Necessary and sufficient conditions for the well (1 + r)²e^(−r) to bind

In the continuum in three dimensions, H = −∇² − g v(r) (ħ = 1, mass ½), with v(r) = (1 + r)²e^(−r). For angular momenta ℓ = 0, 1, 2, 3, 4, 7 and 12, bound the coupling at which the first bound state appears.

Bounds and their coefficients are rounded outwards (lower bounds down, sufficient couplings up). The table of lower bounds and the errors come from the printed numbers.

With t = ln r and λ = ℓ + ½, a sector binds exactly when some w(t), which stands for √r times the radial function, has ∫(w′² + λ²w²) dt < g∫q w² dt, where q = r²v. Hölder's inequality and the sharp Sobolev inequality on the line then require g^p I(p) ≥ C(2λ)^(2p−1), with I(p) = ∫q^p dt and C = p^p Γ(p)²/((p − 1)^(p−1) Γ(2p)) (Glaser–Martin–Grosse–Thirring). p = 1 is Bargmann's condition.

I(1) = ∫ [(r + 2r² + r³)e^(−r)] dr = 1 + 4 + 6 = 11, so g ≥ 2λ/11
I(5/4) = ∫ r^(3/2) (1 + r)^(5/2) e^(−5r/4) dr ≈ 16.1088, so g ≥ 0.27906λ^(6/5)
I(3/2) = ∫ r²(1 + r)³e^(−3r/2) dr = 5872/243 ≈ 24.1646, so g ≥ 0.30553λ^(4/3)
I(2) = ∫ [(r³ + 4r⁴ + 6r⁵ + 4r⁶ + r⁷)e^(−2r)] dr = 3/8 + 3 + 45/4 + 45/2 + 315/16 = 909/16 = 56.8125, so g ≥ 0.30639λ^(3/2)
I(3) = ∫ [(r⁵ + 6r⁶ + 15r⁷ + 20r⁸ + 15r⁹ + 6r¹⁰ + r¹¹)e^(−3r)] dr = 40/243 + 160/81 + 2800/243 + 89600/2187 + 22400/243 + 89600/729 + 492800/6561 = 2262440/6561 ≈ 344.832, so g ≥ 0.27536λ^(5/3)
I(4) = ∫ [(r⁷ + 8r⁸ + 28r⁹ + 56r¹⁰ + 70r¹¹ + 56r¹² + 28r¹³ + 8r¹⁴ + r¹⁵)e^(−4r)] dr ≈ 2229.23, so g ≥ 0.24971λ^(7/4)
I(6) = ∫ [(r¹¹ + 12r¹² + 66r¹³ + 220r¹⁴ + 495r¹⁵ + 792r¹⁶ + 924r¹⁷ + 792r¹⁸ + 495r¹⁹ + 220r²⁰ + 66r²¹ + 12r²² + r²³)e^(−6r)] dr ≈ 101835, so g ≥ 0.21833λ^(11/6)
p → ∞ is Hardy's bound. q peaks at r ≈ 3.56, where dq/dr = r(2 + 5r + 2r² − r³)e^(−r) vanishes, and q ≤ 25114/3351 gives g ≥ 0.13343λ².

The resulting lower bounds on g are:
ℓ | p = 1 | 5/4 | 3/2 | 2 | 3 | 4 | 6 | ∞
0 | 0.0909 | 0.1214 | 0.1212 | 0.108 | 0.0867 | 0.0742 | 0.0612 | 0.0333
1 | 0.272 | 0.453 | 0.524 | 0.5628 | 0.541 | 0.507 | 0.459 | 0.300
2 | 0.454 | 0.837 | 1.03 | 1.211 | 1.2680 | 1.241 | 1.17 | 0.833
3 | 0.636 | 1.25 | 1.62 | 2.00 | 2.221 | 2.2364 | 2.170 | 1.63
4 | 0.818 | 1.69 | 2.26 | 2.92 | 3.37 | 3.4718 | 3.440 | 2.70
7 | 1.36 | 3.13 | 4.48 | 6.29 | 7.91 | 8.48 | 8.777 | 7.50
12 | 2.27 | 5.78 | 8.86 | 13.5 | 18.5 | 20.7 | 22.39 | 20.8

Martin's s-wave condition is g² ∫v dr ∫r²v dr ≥ 1. Here ∫v dr = 1 + 2 + 2 = 5 and ∫r²v dr = 2 + 12 + 24 = 38, so g ≥ 0.072.

Any trial w gives a sufficient coupling, the left side's integral over the right's. Calogero's has a kink at r = R, and the Sobolev optimizers are smooth.
ℓ = 0: √min(r/R, R/r) with R = 3.3 gives 1/7.1816, or 0.140. √sech(ln(r/3.1)) gives (3π/8)/9.48910, or 0.12416.
ℓ = 1: min(r/R, R/r)^(3/2) with R = 3.4 gives 3/4.0142, or 0.748. sech(3 ln(r/3.3)/2) gives 4/7.05838, or 0.56671.
ℓ = 2: min(r/R, R/r)^(5/2) with R = 3.5 gives 5/2.7080, or 1.85. sech²(5 ln(r/3.3)/4) gives 8/6.28111, or 1.2737.
ℓ = 3: min(r/R, R/r)^(7/2) with R = 3.5 gives 7/2.0219, or 3.47. sech³(7 ln(r/3.4)/6) gives (64/5)/5.69308, or 2.2484.
ℓ = 4: min(r/R, R/r)^(9/2) with R = 3.6 gives 9/1.6047, or 5.61. sech³(3 ln(r/3.4)/2) gives (576/35)/4.71932, or 3.4872.
ℓ = 7: min(r/R, R/r)^(15/2) with R = 3.6 gives 15/0.98515, or 15.23. sech⁵(3 ln(r/3.5)/2) gives (2560/77)/3.77535, or 8.807.
ℓ = 12: min(r/R, R/r)^(25/2) with R = 3.6 gives 25/0.59636, or 42.0. sech⁸(25 ln(r/3.5)/16) gives (163840/2431)/2.92776, or 23.020.

A validated node count gives the true thresholds, and relative errors are measured from the middle of its interval. The table has them for the better upper bound and for the best finite p above. Its last columns share out the latter's loss, unless that is negligible, between the two inequalities, in the true state (uncertified).
ℓ | between | upper bound's error | p | its error | Hölder's share | Sobolev's
0 | 0.123312 and 0.123313 | 0.69% | 5/4 | 1.6% | 69% | 31%
1 | 0.565726 and 0.565727 | 0.17% | 2 | 0.52% | 76% | 24%
2 | 1.27193 and 1.27194 | 0.14% | 3 | 0.31% | 73% | 27%
3 | 2.24362 and 2.24363 | 0.21% | 4 | 0.32% | 64% | 36%
4 | 3.48150 and 3.48151 | 0.16% | 4 | 0.28% | 64% | 36%
7 | 8.7946 and 8.7947 | 0.14% | 6 | 0.20% | 59% | 41%
12 | 22.9852 and 22.9853 | 0.15% | 6 | 2.6% | 53% | 47%